CO₂²⁰⁺ as a symmetric line: a lower bound from the local energy of a Jastrow function, built term by term from a shortlist

Two electrons move around these fixed nuclei, with positions (x, y, z) in bohr:
  1: charge 6 at (0, 0, 0)
  2: charge 8 at (0, 0, 0.4)
  3: charge 8 at (0, 0, −0.4)
E is the ground-state energy. In atomic units, without the constant repulsion between the nuclei, H = −∇²/2 + V, where ∇ acts on the coordinates of both electrons, u is the distance between them, and V is 1/u plus the sum over electrons and nuclei of −(charge)/(distance). Write Δ for ∇².
A variational calculation with many Gaussians gives −121.245, a little above E (computed). The task is to prove a lower bound without a basis set.

Terms that are alike share a coefficient, and are written as sums:
  Σ is over all the nuclei
  Σ_A is over nucleus 1
  Σ_B is over nuclei 2 and 3
  Σ_K is over the pairs (1, 2) and (1, 3), 0.40 apart
  Σ_L is over the pair (2, 3), 0.80 apart
  Σ_T is over the triple (1, 2, 3)
Inside a sum, a, b and d are an electron's distances from the first, second and third nucleus. So |∇a| = 1 and Δa = 2/a, and c = ∇a·∇b is the cosine of the angle between the directions to the two nuclei. Also r² = x² + y² + z². A term for one electron stands for its sum over both.
Terms for both electrons depend on u and, inside a sum, on the electrons' distances a₁ and a₂ from the nucleus, on Hylleraas's coordinates s = a₁ + a₂ and t = a₁ − a₂, and on the scalar product h of their positions measured from it. In those terms p = a₁a₂, and c is instead h/p, the cosine of the angle between the electrons. Then
  |∇s|² = 2, |∇t|² = 2, |∇u|² = 2, |∇h|² = (s² + t²)/2, ∇s·∇t = 0, ∇s·∇u = s(1 − c)/u, ∇s·∇h = sc, ∇t·∇u = t(1 + c)/u, ∇t·∇h = −tc, ∇u·∇h = −u, Δs = 2s/p, Δt = −2t/p, Δu = 4/u, Δh = 0.
They may also use g = Σ(1/(0.02 + a²)), with a subscript for the electron.

The local energy of φ = exp(−S) is
  W = Hφ/φ = V + ΔS/2 − |∇S|²/2.
For any state ψ, integration by parts gives ⟨ψ|H − W|ψ⟩ = ∫|∇ψ − ψ∇φ/φ|²/2 ≥ 0, so E ≥ inf W (Barta's inequality). Here S must be finite inside the region. It may have cusps, but no kink across a surface, which would add a delta function to W. W is concave in the coefficients of S, so optimizing them is a convex problem with one constraint for each configuration, and only a few constraints are active. Adding a multiple of f to S changes W at the rate Δf/2 − ∇S·∇f. It can raise the best bound by at most its coefficient times the sum of these rates, weighted by the active constraints' Lagrange multipliers. Limits are for ε → 0⁺. Where W diverges, the constraint is that its leading coefficient is not negative, and the rates are those of that coefficient. The rates use the printed coefficients. Multipliers and optimized values are only computed. The multipliers add up to 1, apart from those where W diverges, and negligible ones are left out. “Proved” means that W ≥ the bound was verified for all configurations by interval arithmetic on boxes, with 1/r as a coordinate far away, and with each pole bounded through its coefficient. In six dimensions that is costly, so only the last S is proved. To keep it affordable, the optimization holds the coefficient of each pole at a nucleus above 0.096, and that of 1/u above 0.15. The proved bound is rounded down, and the gaps and the final percentage come from the printed energies.

Start with S = α Σ_A(a) + β Σ_B(a), a product of orbitals on all the nuclei. W's poles at the nuclei must not be negative, so α ≥ 6 and β ≥ 8. But far away all the ∇a are parallel, so |∇S|² tends to at least 968, and the best bound is only −484. S needs each cusp only near its own nucleus.

The first new term comes from a scan of logarithms and reciprocals of sums over the nuclei, with constants sized from the charges and the variational calculation. Every candidate in turn is added, with all the coefficients roughly optimized, and one is picked by how much of the gap to the computed E it closes, with a penalty for its length. The other candidates shown are sampled afterwards, favouring those that gain, but leaving out any that beat it or nearly tie. The numbers shown come from optimizing every table again, more thoroughly, after the whole search.

Round 1. About 70 candidates are tried for a term γf, including these:
  f = ln(Σ(1/(1 + a))), for which, with m for the sum, ∇m = Σ((−1/(1 + a)²)∇a), Δm = Σ(2/(1 + a)³ − 2/(a(1 + a)²)) and Δf = Δm/m − |∇m|²/m².
  f = ln(Σ(1/(1 + a)⁴)), for which, with m for the sum, ∇m = Σ((−4/(1 + a)⁵)∇a), Δm = Σ(20/(1 + a)⁶ − 8/(a(1 + a)⁵)) and Δf = Δm/m − |∇m|²/m².
  f = ln(Σ(exp(−6a))), for which, with m for the sum, ∇m = Σ((−6 exp(−6a))∇a), Δm = Σ((36 − 12/a) exp(−6a)) and Δf = Δm/m − |∇m|²/m².
  f = ln(0.7 Σ_A(exp(−8a)) + Σ_B(exp(−8a))).
  f = ln(Σ(1/(1 + a)²)), for which, with m for the sum, ∇m = Σ((−2/(1 + a)³)∇a), Δm = Σ(6/(1 + a)⁴ − 4/(a(1 + a)³)) and Δf = Δm/m − |∇m|²/m².
With all the coefficients optimized again:
  f | best γ | bound
  ln(Σ(1/(1 + a))) | −29 | −141
  ln(Σ(1/(1 + a)⁴)) | −3.2 | −134
  ln(Σ(exp(−6a))) | −1.3 | −125
  ln(0.7 Σ_A(exp(−8a)) + Σ_B(exp(−8a))) | −0.92 | −132
  ln(Σ(1/(1 + a)²)) | −10 | −137
Keep ln(Σ(exp(−6a))), so that S = α Σ_A(a) + β Σ_B(a) + γ ln(Σ(exp(−6a))).
The optimum has γ ≈ −1.31, β ≈ 1.2 and α ≈ −0.563, and before rounding gives inf W ≈ −125.1 (computed), which leaves a gap of 3.9 to the computed E.
At the optimum, the active constraints are:
  (1) electron 1 at (0, 0, 0.51), 0.11 from nucleus 2; electron 2 at (0.07, 0, −0.23), 0.18 from nucleus 3; u ≈ 0.74: multiplier 0.7
  (2) electron 1 at (0.09, 0, −0.24), 0.18 from nucleus 3; electron 2 at (−0.09, 0, 0.24), 0.18 from nucleus 2; u ≈ 0.51: multiplier 0.3
  (3) electron 1 at (ε, 0, 0), on nucleus 1; electron 2 at (−0.2, 0, 1.6), 1.2 from nucleus 2; u ≈ 1.6: εW → α − 5.08γ − 6 (to three digits), multiplier 0.12

Later terms often gain nothing until others are there, so a larger search, which is not shown, first makes a shortlist. From about 210 simple terms, sized in the same way, it adds many to S, picking each to reduce the mean square of W's shortfall below a goal near the computed E. It then drops the least useful of them until nine are left, and repeats the adding and dropping twice more.
The later rounds go back to the S of round 1, and only decide in what order to add these terms, and when to stop. Each optimizes roughly with every unused one, then fully with the three that look best, and keeps the best of those. Their pairs are tried too, and the best pair is kept instead if it does clearly better and none of the three gains much alone. Only then are the pairs shown, without near-ties. A few other terms are drawn at random for comparison. They are never kept, and are left out if they nearly tie with the best of the three, or beat it.

Round 2. The shortlist has nine candidates for a term δf, and these look best:
  f = Σ_L((a − b)⁴), Δf = Σ_L(8(a − b)³/a − 8(a − b)³/b + 24(1 − c)(a − b)²).
  f = z²/(0.1 + r²), Δf = 2/(0.1 + r²) − 14z²/(0.1 + r²)² + 8r²z²/(0.1 + r²)³.
  f = ln(Σ(1/(0.3 + a)⁴)), for which, with m for the sum, ∇m = Σ((−4/(0.3 + a)⁵)∇a), Δm = Σ(20/(0.3 + a)⁶ − 8/(a(0.3 + a)⁵)) and Δf = Δm/m − |∇m|²/m².
Others, for comparison:
  f = Σ(t²/(1 + s)³), Δf = Σ(4/(1 + s)³ − 4t²/(p(1 + s)³) − 6st²/(p(1 + s)⁴) + 24t²/(1 + s)⁵).
  f = Σ(u²/(1 + s)³), Δf = Σ(12/(1 + s)³ − 12s(1 − c)/(1 + s)⁴ − 6su²/(p(1 + s)⁴) + 24u²/(1 + s)⁵).
  f = Σ(t²/(1 + s)), Δf = Σ(4/(1 + s) − 4t²/(p(1 + s)) − 2st²/(p(1 + s)²) + 4t²/(1 + s)³).
With all the coefficients optimized again:
  f | rates at (1), (2), (3) | weighted sum | best δ | bound
  Σ_L((a − b)⁴) | −12, 9.2, 0 | −5.6 | −0.11 | −124.6
  z²/(0.1 + r²) | −15, −2.7, 0 | −11 | −0.11 | −124.1
  ln(Σ(1/(0.3 + a)⁴)) | 26, 17, −12 | 22 | 0.041 | −124.4
  Σ(t²/(1 + s)³) | −0.73, 0.92, −0.35 | −0.28 | no gain (meaning under about 1% of what is left to gain)
  Σ(u²/(1 + s)³) | −3.6, 1.1, −0.17 | −2.2 | −0.16 | −124.8
  Σ(t²/(1 + s)) | −6.0, 3.0, −1.6 | −3.5 | −0.10 | −124.9
Keep z²/(0.1 + r²), so that S = α Σ_A(a) + β Σ_B(a) + γ ln(Σ(exp(−6a))) + δz²/(0.1 + r²).
The optimum has δ ≈ −0.108, γ ≈ −1.28, β ≈ 1.17 and α ≈ −0.401, and before rounding gives inf W ≈ −124.15 (computed), which leaves a gap of 2.9.
At the optimum, the active constraints are:
  (1) electron 1 at (−0.13, 0, 0.25), 0.20 from nucleus 2; electron 2 at (0.13, 0, −0.25), 0.20 from nucleus 3; u ≈ 0.56: multiplier 0.49
  (2) electron 1 at (−0.01, 0, 0.48), 0.081 from nucleus 2; electron 2 at (0.14, 0, −0.03), 0.14 from nucleus 1; u ≈ 0.53: multiplier 0.35
  (3) electron 1 at (0.19, 0, 0), 0.19 from nucleus 1; electron 2 at (−0.19, 0, 0), 0.19 from nucleus 1; u ≈ 0.38: multiplier 0.16
  (4) electron 1 at (ε, 0, 0), on nucleus 1; electron 2 at (0.17, 0, 0.34), 0.18 from nucleus 2; u ≈ 0.38: εW → α − 5.08γ − 6 (to three digits), multiplier 1.1

Round 3. The shortlist has eight candidates for a term ηf, and these look best:
  f = 1/Σ(a), for which, with m for the sum, ∇m = Σ((1)∇a), Δm = Σ(2/a) and Δf = 2|∇m|²/m³ − Δm/m².
  f = u, Δf = 4/u.
  f = Σ_L((a − b)⁴).
Others, for comparison:
  f = Σ(u²/(0.3 + s)³), Δf = Σ(12/(0.3 + s)³ − 12s(1 − c)/(0.3 + s)⁴ − 6su²/(p(0.3 + s)⁴) + 24u²/(0.3 + s)⁵).
  f = Σ(ln(1 + s)), Δf = Σ(2s/(p(1 + s)) − 2/(1 + s)²).
  f = Σ_B(u/(0.3 + s)²), Δf = Σ_B(4/(u(0.3 + s)²) − 4s(1 − c)/(u(0.3 + s)³) − 4su/(p(0.3 + s)³) + 12u/(0.3 + s)⁴).
  f = ln(0.7 Σ_A(exp(−10a)) + Σ_B(exp(−10a))).
With all the coefficients optimized again:
  f | rates at (1), (2), (3), (4) | weighted sum | best η | bound
  1/Σ(a) | −2.7, 11, 11, −1.6 | 2.5 | 0.19 | −123.87
  u | 0.52, −8.2, −8.6, 0 | −4.0 | −0.080 | −123.98
  Σ_L((a − b)⁴) | 8.8, −23, 0, 0 | −3.7 | −0.097 | −123.84
  Σ(u²/(0.3 + s)³) | −4.9, −22, −22, −2.0 | −16 | −0.024 | −123.96
  Σ(ln(1 + s)) | 4.1, −7.0, −5.1, 0.72 | −0.47 | no gain
  Σ_B(u/(0.3 + s)²) | −0.37, −17, −11, 0 | −7.9 | −0.037 | −123.96
  ln(0.7 Σ_A(exp(−10a)) + Σ_B(exp(−10a))) | 27, −21, 50, −9.5 | 3.4 | no gain
Keep Σ_L((a − b)⁴), so that S = α Σ_A(a) + β Σ_B(a) + γ ln(Σ(exp(−6a))) + δz²/(0.1 + r²) + η Σ_L((a − b)⁴).
The optimum has η ≈ −0.0974, δ ≈ −0.119, γ ≈ −1.24, β ≈ 1.18 and α ≈ −0.178, and before rounding gives inf W ≈ −123.84 (computed), which leaves a gap of 2.6.
At the optimum, the active constraints are:
  (1) electron 1 at (−0.076, 0, 0.444), 0.088 from nucleus 2; electron 2 at (0.149, 0, −0.026), 0.15 from nucleus 1; u ≈ 0.52: multiplier 0.49
  (2) electron 1 at (−0.14, 0, 0.29), 0.18 from nucleus 2; electron 2 at (0.14, 0, −0.29), 0.18 from nucleus 3; u ≈ 0.64: multiplier 0.45
  (3) electron 1 at (−0.19, 0, 0), 0.19 from nucleus 1; electron 2 at (0.19, 0, 0), 0.19 from nucleus 1; u ≈ 0.38: multiplier 0.06
  (4) electron 1 at (ε, 0, 0), on nucleus 1; electron 2 at (0.2, 0, 0.32), 0.22 from nucleus 2; u ≈ 0.38: εW → α − 5.08γ − 6 (to three digits), multiplier 1.1

Round 4. The shortlist has seven candidates for a term ζf, and these look best:
  f = 1/Σ(a).
  f = u.
  f = ln(0.2 Σ_A(exp(−15a)) + Σ_B(exp(−15a))).
Others, for comparison:
  f = Σ_A(h²/(0.2 + s)⁴), Δf = Σ_A((s² + t²)/(0.2 + s)⁴ − 8h²s/(p(0.2 + s)⁵) − 16hsc/(0.2 + s)⁵ + 40h²/(0.2 + s)⁶).
  f = (g₁ − g₂)²/(0.5 + u).
With all the coefficients optimized again:
  f | rates at (1), (2), (3), (4) | weighted sum | best ζ | bound
  1/Σ(a) | 9.3, 0.43, 11, −1.6 | 3.7 | 0.20 | −123.34
  u | −7.6, −0.41, −8.7, 0 | −4.4 | −0.029 | −123.73
  ln(0.2 Σ_A(exp(−15a)) + Σ_B(exp(−15a))) | −15, 7.1, 91, −15 | −15 | −0.0049 | −123.76
  Σ_A(h²/(0.2 + s)⁴) | 0.28, −0.98, −1.8, 0 | −0.41 | no gain
  (g₁ − g₂)²/(0.5 + u) | 74000, 30000, 43000, 0 | 52000 | 0.0000058 | −123.71
Keep 1/Σ(a), so that S = α Σ_A(a) + β Σ_B(a) + γ ln(Σ(exp(−6a))) + δz²/(0.1 + r²) + η Σ_L((a − b)⁴) + ζ/Σ(a).
The optimum has ζ ≈ 0.195, η ≈ −0.127, δ ≈ −0.146, γ ≈ −1.24, β ≈ 1.22 and α ≈ 0.122, and before rounding gives inf W ≈ −123.34 (computed), which leaves a gap of 2.1.
At the optimum, the active constraints are:
  (1) electron 1 at (0.148, 0.001, −0.022), 0.15 from nucleus 1; electron 2 at (−0.157, 0, 0.443), 0.16 from nucleus 2; u ≈ 0.56: multiplier 0.67
  (2) electron 1 at (0.13, 0, −0.44), 0.14 from nucleus 3; electron 2 at (−0.01, 0, 0.25), 0.15 from nucleus 2; u ≈ 0.70: multiplier 0.21
  (3) electron 1 at (0, 0, 0.26), 0.14 from nucleus 2; electron 2 at (0, 0, −0.26), 0.14 from nucleus 3; u ≈ 0.52: multiplier 0.12
  (4) electron 1 at (ε, 0, 0.4), on nucleus 2; electron 2 at (0.1, 0, −0.24), 0.19 from nucleus 3; u ≈ 0.65: εW → β − 5.46γ − 2.05η − 0.694ζ − 8 (to three digits), multiplier 1.7
  (5) electron 1 at (ε, 0, 0), on nucleus 1; electron 2 at (0.21, 0, 0.46), 0.22 from nucleus 2; u ≈ 0.51: εW → α − 5.08γ − 1.56ζ − 6 (to three digits), multiplier 0.67

Round 5. The shortlist has six candidates for a term κf, and these look best:
  f = Σ_K(1/(0.01 + ab)), Δf = Σ_K(−2a/(b(0.01 + ab)²) − 2b/(a(0.01 + ab)²) − 2c/(0.01 + ab)² + 2a²/(0.01 + ab)³ + 2b²/(0.01 + ab)³ + 4abc/(0.01 + ab)³).
  f = Σ_B(h/(0.3 + s)), Δf = Σ_B(−2hs/(p(0.3 + s)²) − 2sc/(0.3 + s)² + 4h/(0.3 + s)³).
  f = u.
Others, for comparison:
  f = Σ_T(abd/(a + b + d)²).
  f = Σ(t²/(0.2 + s)), Δf = Σ(4/(0.2 + s) − 4t²/(p(0.2 + s)) − 2st²/(p(0.2 + s)²) + 4t²/(0.2 + s)³).
With all the coefficients optimized again:
  f | rates at (1), (2), (3), (4), (5) | weighted sum | best κ | bound
  Σ_K(1/(0.01 + ab)) | 1900, 550, −810, −4000, −8000 | −11000 | −0.000023 | −123.25
  Σ_B(h/(0.3 + s)) | 5.4, 0.36, −5.0, 0, 0 | 3.1 | 0.041 | −123.23
  u | −8.1, −0.54, 9.3, 0, 0 | −4.4 | −0.042 | −123.17
  Σ_T(abd/(a + b + d)²) | −0.94, −0.30, 0.34, 0.22, 0.25 | −0.11 | no gain
  Σ(t²/(0.2 + s)) | 3.8, −2.7, 2.9, −2.1, −1.9 | −2.5 | no gain
Some pairs, as κf + νg:
  f | g | best κ, ν | bound
  Σ_B(h/(0.3 + s)) | Σ_K(1/(0.01 + ab)) | 0.036, −0.000020 | −123.16
  u | Σ_K(1/(0.01 + ab)) | −0.039, −0.000019 | −123.11
  u | Σ_B(h/(0.3 + s)) | −0.23, −0.20 | −123.00
Keep u and Σ_B(h/(0.3 + s)), so that S = α Σ_A(a) + β Σ_B(a) + γ ln(Σ(exp(−6a))) + δz²/(0.1 + r²) + η Σ_L((a − b)⁴) + ζ/Σ(a) + κu + ν Σ_B(h/(0.3 + s)).
The optimum has ν ≈ −0.195, κ ≈ −0.232, ζ ≈ 0.22, η ≈ −0.114, δ ≈ −0.177, γ ≈ −1.23, β ≈ 1.29 and α ≈ 0.184, and before rounding gives inf W ≈ −123 (computed), which leaves a gap of 1.8.
At the optimum, the active constraints are:
  (1) electron 1 at (0.13, 0, 0), 0.13 from nucleus 1; electron 2 at (0.17, 0, 0.39), 0.17 from nucleus 2; u ≈ 0.39: multiplier 0.42
  (2) electron 1 at (0, 0, 0.26), 0.14 from nucleus 2; electron 2 at (0, 0, −0.26), 0.14 from nucleus 3; u ≈ 0.52: multiplier 0.22
  (3) electron 1 at (−0.13, 0, 0.46), 0.14 from nucleus 2; electron 2 at (0.13, 0, −0.46), 0.14 from nucleus 3; u ≈ 0.96: multiplier 0.19
  (4) electron 1 at (0.14, 0, −0.01), 0.14 from nucleus 1; electron 2 at (−0.13, 0, 0.48), 0.15 from nucleus 2; u ≈ 0.56: multiplier 0.17
  (5) electron 1 at (ε, 0, 0.4), on nucleus 2; electron 2 at (0.1, 0, −0.24), 0.19 from nucleus 3; u ≈ 0.65: εW → β − 5.46γ − 2.05η − 0.694ζ − 8 (to three digits), multiplier 1.7
  (6) electron 1 at (ε, 0, 0), on nucleus 1; electron 2 at (0.05, 0, 0.48), 0.094 from nucleus 2; u ≈ 0.48: εW → α − 5.08γ − 1.56ζ − 6 (to three digits), multiplier 0.32

Round 6. The shortlist has four candidates for a term τf, and these look best:
  f = Σ_B(t²/(0.2 + u)²), Δf = Σ_B(4/(0.2 + u)² − 4t²/(p(0.2 + u)²) − 8t²(2 + c)/(u(0.2 + u)³) + 12t²/(0.2 + u)⁴).
  f = Σ_K(1/(0.01 + ab)).
  f = ln(0.2 Σ_A(exp(−15a)) + Σ_B(exp(−15a))).
Another, for comparison:
  f = Σ_A(ln(0.2 + s)), Δf = Σ_A(2s/(p(0.2 + s)) − 2/(0.2 + s)²).
With all the coefficients optimized again:
  f | rates at (1), (2), (3), (4), (5), (6) | weighted sum | best τ | bound
  Σ_B(t²/(0.2 + u)²) | −5.5, −30, 15, 9.4, −1.8, 0 | −7.5 | −0.025 | −122.91
  Σ_K(1/(0.01 + ab)) | 2000, −800, 1800, 2000, −4000, −8000 | −8000 | −0.000021 | −122.92
  ln(0.2 Σ_A(exp(−15a)) + Σ_B(exp(−15a))) | 35, −100, 60, 50, −15, −15 | −18 | −0.013 | −122.80
  Σ_A(ln(0.2 + s)) | −3.46, 16.7, −9.00, −7.31, 0, 1.46 | −0.26 | no gain
Keep ln(0.2 Σ_A(exp(−15a)) + Σ_B(exp(−15a))), so that S = α Σ_A(a) + β Σ_B(a) + γ ln(Σ(exp(−6a))) + δz²/(0.1 + r²) + η Σ_L((a − b)⁴) + ζ/Σ(a) + κu + ν Σ_B(h/(0.3 + s)) + τ ln(0.2 Σ_A(exp(−15a)) + Σ_B(exp(−15a))).
The optimum has τ ≈ −0.0127, ν ≈ −0.219, κ ≈ −0.266, ζ ≈ 0.255, η ≈ −0.148, δ ≈ −0.178, γ ≈ −1.19, β ≈ 1.31 and α ≈ 0.289, and before rounding gives inf W ≈ −122.8 (computed), which leaves a gap of 1.6.
At the optimum, the active constraints with the largest multipliers, apart from those where W diverges, are:
  (1) electron 1 at (0.138, 0, 0.008), 0.14 from nucleus 1; electron 2 at (0.161, 0, 0.396), 0.16 from nucleus 2; u ≈ 0.39: multiplier 0.43
  (2) electron 1 at (−0.15, 0, 0.46), 0.16 from nucleus 2; electron 2 at (0.17, 0, −0.12), 0.21 from nucleus 1; u ≈ 0.66: multiplier 0.17
  (3) electron 1 at (−0.16, 0, 0.46), 0.17 from nucleus 2; electron 2 at (0.16, 0, −0.46), 0.17 from nucleus 3; u ≈ 0.97: multiplier 0.16
  (4) electron 1 at (0, 0, 0.27), 0.13 from nucleus 2; electron 2 at (0, 0, −0.18), 0.18 from nucleus 1; u ≈ 0.45: multiplier 0.13

Round 7. The shortlist has three candidates for a term ξf:
  f = Σ_K(1/(0.01 + ab)).
  f = Σ_B(t²/(0.2 + u)²).
  f = ln(Σ(1/(0.3 + a)⁴)).
Others, for comparison:
  f = ln(Σ(1/(0.3 + a)²)), for which, with m for the sum, ∇m = Σ((−2/(0.3 + a)³)∇a), Δm = Σ(6/(0.3 + a)⁴ − 4/(a(0.3 + a)³)) and Δf = Δm/m − |∇m|²/m².
  f = Σ_A(1/((0.1 + a₁²)(0.1 + a₂²))).
  f = Σ_A(1/(0.03 + a²)), Δf = Σ_A(8a²/(0.03 + a²)³ − 6/(0.03 + a²)²).
With all the coefficients optimized again:
  f | best ξ | bound
  Σ_K(1/(0.01 + ab)) | −0.000020 | −122.712
  Σ_B(t²/(0.2 + u)²) | −0.038 | −122.707
  ln(Σ(1/(0.3 + a)⁴)) | no gain
  ln(Σ(1/(0.3 + a)²)) | no gain
  Σ_A(1/((0.1 + a₁²)(0.1 + a₂²))) | no gain
  Σ_A(1/(0.03 + a²)) | 0.00018 | −122.787
Some pairs, as ξf + θg:
  f | g | best ξ, θ | bound
  Σ_B(t²/(0.2 + u)²) | ln(Σ(1/(0.3 + a)⁴)) | −0.038, 0.00071 | −122.71
  Σ_B(t²/(0.2 + u)²) | Σ_K(1/(0.01 + ab)) | −0.042, −0.000041 | −122.47
Keep Σ_B(t²/(0.2 + u)²) and Σ_K(1/(0.01 + ab)), so that S = α Σ_A(a) + β Σ_B(a) + γ ln(Σ(exp(−6a))) + δz²/(0.1 + r²) + η Σ_L((a − b)⁴) + ζ/Σ(a) + κu + ν Σ_B(h/(0.3 + s)) + τ ln(0.2 Σ_A(exp(−15a)) + Σ_B(exp(−15a))) + ξ Σ_B(t²/(0.2 + u)²) + θ Σ_K(1/(0.01 + ab)).
The optimum has θ ≈ −0.0000414, ξ ≈ −0.0416, τ ≈ −0.013, ν ≈ −0.164, κ ≈ −0.272, ζ ≈ 0.38, η ≈ −0.15, δ ≈ −0.199, γ ≈ −1.18, β ≈ 1.26 and α ≈ 0.557, and before rounding gives inf W ≈ −122.47 (computed), which leaves a gap of 1.2.
At the optimum, the active constraints with the largest multipliers, apart from those where W diverges, are:
  (1) electron 1 at (0.13, 0, 0.02), 0.13 from nucleus 1; electron 2 at (−0.11, 0, 0.48), 0.14 from nucleus 2; u ≈ 0.52: multiplier 0.303
  (2) electron 1 at (0.102, 0.063, 0.031), 0.12 from nucleus 1; electron 2 at (0.17, 0, 0.469), 0.18 from nucleus 2; u ≈ 0.45: multiplier 0.26
  (3) electron 1 at (0.1, 0, 0.44), 0.11 from nucleus 2; electron 2 at (−0.01, 0, 0.12), 0.12 from nucleus 1; u ≈ 0.34: multiplier 0.19
  (4) electron 1 at (−0.03, 0, 0.32), 0.085 from nucleus 2; electron 2 at (0.13, 0, 0.03), 0.13 from nucleus 1; u ≈ 0.33: multiplier 0.13

Round 8. The shortlist has one candidate for a term ωf:
  f = ln(Σ(1/(0.3 + a)⁴)).
Others, for comparison:
  f = Σ_B(1/(0.3 + s)), Δf = Σ_B(4/(0.3 + s)³ − 2s/(p(0.3 + s)²)).
  f = Σ_K(1/(0.03 + ab)), Δf = Σ_K(−2a/(b(0.03 + ab)²) − 2b/(a(0.03 + ab)²) − 2c/(0.03 + ab)² + 2a²/(0.03 + ab)³ + 2b²/(0.03 + ab)³ + 4abc/(0.03 + ab)³).
  f = Σ_B(h/(1 + s)³), Δf = Σ_B(−6hs/(p(1 + s)⁴) − 6sc/(1 + s)⁴ + 24h/(1 + s)⁵).
With all the coefficients optimized again:
  f | best ω | bound
  ln(Σ(1/(0.3 + a)⁴)) | 0.022 | −122.31
  Σ_B(1/(0.3 + s)) | no gain
  Σ_K(1/(0.03 + ab)) | 0.00042 | −122.34
  Σ_B(h/(1 + s)³) | 0.42 | −122.44
Keep ln(Σ(1/(0.3 + a)⁴)), so that S = α Σ_A(a) + β Σ_B(a) + γ ln(Σ(exp(−6a))) + δz²/(0.1 + r²) + η Σ_L((a − b)⁴) + ζ/Σ(a) + κu + ν Σ_B(h/(0.3 + s)) + τ ln(0.2 Σ_A(exp(−15a)) + Σ_B(exp(−15a))) + ξ Σ_B(t²/(0.2 + u)²) + θ Σ_K(1/(0.01 + ab)) + ω ln(Σ(1/(0.3 + a)⁴)).
The optimum has ω ≈ 0.022, θ ≈ −0.0000466, ξ ≈ −0.0399, τ ≈ −0.0112, ν ≈ −0.159, κ ≈ −0.27, ζ ≈ 0.302, η ≈ −0.137, δ ≈ −0.153, γ ≈ −1.23, β ≈ 1.26 and α ≈ 0.357, and before rounding gives inf W ≈ −122.31 (computed), which leaves a gap of 1.1.

With the coefficients rounded one at a time, optimizing the rest again, and with room left for the interval arithmetic,
  S = 0.366 Σ_A(a) + 1.26 Σ_B(a) − 1.224 ln(Σ(exp(−6a))) − 0.16z²/(0.1 + r²) − 0.14 Σ_L((a − b)⁴) + 0.3/Σ(a) − 0.27u − 0.16 Σ_B(h/(0.3 + s)) − 0.01 ln(0.2 Σ_A(exp(−15a)) + Σ_B(exp(−15a))) − 0.04 Σ_B(t²/(0.2 + u)²) − 0.00005 Σ_K(1/(0.01 + ab)) + 0.02 ln(Σ(1/(0.3 + a)⁴))
is proved to give E ≥ −122.4. Without the electrons' repulsion the energy would be −124.30 (computed), so the bound recovers about 62% of what the repulsion adds.